A sum of squares for seven Pauli strings on two qubits

Each site has a spin ½ with Pauli matrices X, Y, Z, and a string is a product of these. Enclose the lowest eigenvalue E₀ of
  (a) H = 3X₁X₂ + Z₁X₂ − 3Y₁X₂ − 2X₁Z₂ + 3Y₁Z₂ − 3X₁Y₂ + 3Z₁Y₂
  (b) H = 2X₁X₂ − 2Z₁X₂ + Y₁X₂ + 2X₁Z₂ − 2Y₁Z₂ − X₁Y₂ − Z₁Y₂
  (c) H = 4X₁X₂ + Z₁X₂ − 3Y₁X₂ − 3X₁Z₂ − Y₁Z₂ + 2X₁Y₂ − Z₁Y₂

Bounds are rounded outwards (lower ones down, upper ones up). Unless stated otherwise, percentages come from the rounded numbers as printed.

(a) Giving each term its own lowest eigenvalue, E₀ ≥ −18. The aim is to write the energy as a constant plus squares A†A, whose means cannot be negative. In A†A, two strings with real coefficients leave a cross term only if they commute, and a relative factor i reverses that. Take
  A₁ = 6X₁ + 5X₂ + 3Y₁ + Y₂ − 7iZ₁X₂ − 5iY₁X₂ + 12iZ₁Z₂ − 2iX₁Y₂
    A₁†A₁ = 293 + 102X₁X₂ − 108X₁Y₂ − 102Y₁X₂ + 36Z₁X₂ + 106Y₁Z₂ + 108Z₁Y₂ − 52X₁Z₂ + 6Y₁Y₂ + 6Z₁Z₂
Let W = A₁†A₁, and compare it with the energy term by term:
operator | coefficient in W | in 36H
X₁X₂ | 102 | 108
Z₁X₂ | 36 | 36
Y₁X₂ | −102 | −108
X₁Z₂ | −52 | −72
Y₁Z₂ | 106 | 108
X₁Y₂ | −108 | −108
Z₁Y₂ | 108 | 108
Y₁Y₂ | 6 | 0
Z₁Z₂ | 6 | 0
1 | 293 | 0
So 36H = W − 293 + 6X₁X₂ − 6Y₁X₂ − 20X₁Z₂ + 2Y₁Z₂ − 6Y₁Y₂ − 6Z₁Z₂. As ⟨W⟩ ≥ 0 and no string's mean exceeds 1 in size, E₀ ≥ (−293 − 6 − 6 − 20 − 2 − 6 − 6)/36 = −113/12 ≥ −9.4167.

For an upper bound, take the state (unnormalized, with Z = 1 on ↑):
  6|↑↑⟩ − 3i|↑↓⟩ + 3|↓↑⟩ + (−1 + 6i)|↓↓⟩ on sites 1 and 2, with ⟨X₁X₂⟩ = −12/91, ⟨X₁Y₂⟩ = 54/91, ⟨X₁Z₂⟩ = 72/91, ⟨Y₁X₂⟩ = 90/91, ⟨Y₁Z₂⟩ = ⟨Z₁X₂⟩ = 6/91, ⟨Z₁Y₂⟩ = −72/91
This gives ⟨H⟩ = 3·(−12/91) + 6/91 − 3·(90/91) − 2·(72/91) + 3·(6/91) − 3·(54/91) + 3·(−72/91) = −804/91 ≤ −8.8351.

Hence −9.4167 ≤ E₀ ≤ −8.8351, a gap of 6.6% of the trial energy's depth below the spectrum's mean (at 0). Numerically (uncertified) E₀ ≈ −8.8737, so the lower bound has 93% of the slack.

(b) Term by term, E₀ ≥ −11. Take
  A₁ = 2X₁X₂ + 6Z₁X₂ − 4X₁Z₂ − iX₁ + iZ₁ + 9iY₁ − 2iX₂ − 4iZ₂ + 2iY₂ + 10Y₁Y₂
    A₁†A₁ = 263 + 60Y₁X₂ − 120Z₁X₂ − 56X₁Y₂ + 120X₁Z₂ − 12Y₁Y₂ + 96X₁X₂ − 64Z₁Y₂ − 120Y₁Z₂
Let W = A₁†A₁:
operator | in W | in 60H
X₁X₂ | 96 | 120
Z₁X₂ | −120 | −120
Y₁X₂ | 60 | 60
X₁Z₂ | 120 | 120
Y₁Z₂ | −120 | −120
X₁Y₂ | −56 | −60
Z₁Y₂ | −64 | −60
Y₁Y₂ | −12 | 0
1 | 263 | 0
So 60H = W − 263 + 24X₁X₂ − 4X₁Y₂ + 4Z₁Y₂ + 12Y₁Y₂. Thus E₀ ≥ (−263 − 24 − 4 − 4 − 12)/60 = −307/60 ≥ −5.1167.

For an upper bound, take the state:
  (3 + 2i)|↑↑⟩ + 5|↑↓⟩ − 5|↓↑⟩ + (3 − 2i)|↓↓⟩ on sites 1 and 2, with ⟨X₁X₂⟩ = ⟨Z₁Y₂⟩ = −10/19, ⟨X₁Y₂⟩ = ⟨Y₁X₂⟩ = −6/19, ⟨X₁Z₂⟩ = −15/19, ⟨Y₁Z₂⟩ = 10/19, ⟨Z₁X₂⟩ = 15/19
This gives ⟨H⟩ = 2·(−10/19) − 2·(15/19) − 6/19 + 2·(−15/19) − 2·(10/19) + 6/19 + 10/19 = −90/19 ≤ −4.7368.

Hence −5.1167 ≤ E₀ ≤ −4.7368, a gap of 8.0% of the trial energy's depth below the spectrum's mean (at 0). Numerically E₀ ≈ −4.7453, so the lower bound has 98% of the slack.

(c) Term by term, E₀ ≥ −15. Take
  A₁ = 5Z₁ + 4iZ₁X₂ − 8iY₁Z₂ − 5iZ₁Y₂
    A₁†A₁ = 130 − 80X₁Z₂ + 64X₁Y₂ + 80X₁X₂
  A₂ = 2Y₁ − 10Z₂ − 2iZ₁X₂ − 5iX₁Y₂ − 3iZ₁Y₂ + 9iY₁Y₂
    A₂†A₂ = 223 − 60Y₁Z₂ + 108X₁X₂ − 60Z₁Y₂ + 12X₁Y₂ + 60Z₁X₂ − 180Y₁X₂ − 36X₁Z₂
Let W = 5A₁†A₁ + 3A₂†A₂:
operator | in W | in 180H
X₁X₂ | 5·80 + 3·108 = 724 | 720
Z₁X₂ | 3·60 = 180 | 180
Y₁X₂ | 3·(−180) = −540 | −540
X₁Z₂ | 5·(−80) + 3·(−36) = −508 | −540
Y₁Z₂ | 3·(−60) = −180 | −180
X₁Y₂ | 5·64 + 3·12 = 356 | 360
Z₁Y₂ | 3·(−60) = −180 | −180
1 | 5·130 + 3·223 = 1319 | 0
So 180H = W − 1319 − 4X₁X₂ − 32X₁Z₂ + 4X₁Y₂. Thus E₀ ≥ (−1319 − 4 − 32 − 4)/180 = −7.55.

For an upper bound, take the state:
  (2 − i)|↑↑⟩ + (−4 − 4i)|↑↓⟩ + 6|↓↑⟩ + (1 + 2i)|↓↓⟩ on sites 1 and 2, with ⟨X₁X₂⟩ = ⟨Z₁Y₂⟩ = −8/13, ⟨X₁Y₂⟩ = −19/39, ⟨X₁Z₂⟩ = 8/13, ⟨Y₁X₂⟩ = 29/39, ⟨Y₁Z₂⟩ = 10/39, ⟨Z₁X₂⟩ = −10/39
This gives ⟨H⟩ = 4·(−8/13) − 10/39 − 3·(29/39) − 3·(8/13) − 10/39 + 2·(−19/39) + 8/13 = −289/39 ≤ −7.4102.

Hence −7.55 ≤ E₀ ≤ −7.4102, a gap of 1.9% of the trial energy's depth below the spectrum's mean (at 0). Numerically E₀ ≈ −7.4348, so the lower bound has 82% of the slack. Of the unrounded lower bound's slack in the ground state, in shares rounded to add up, the squares in turn hold 3%, 2%, and the leftover terms 95%.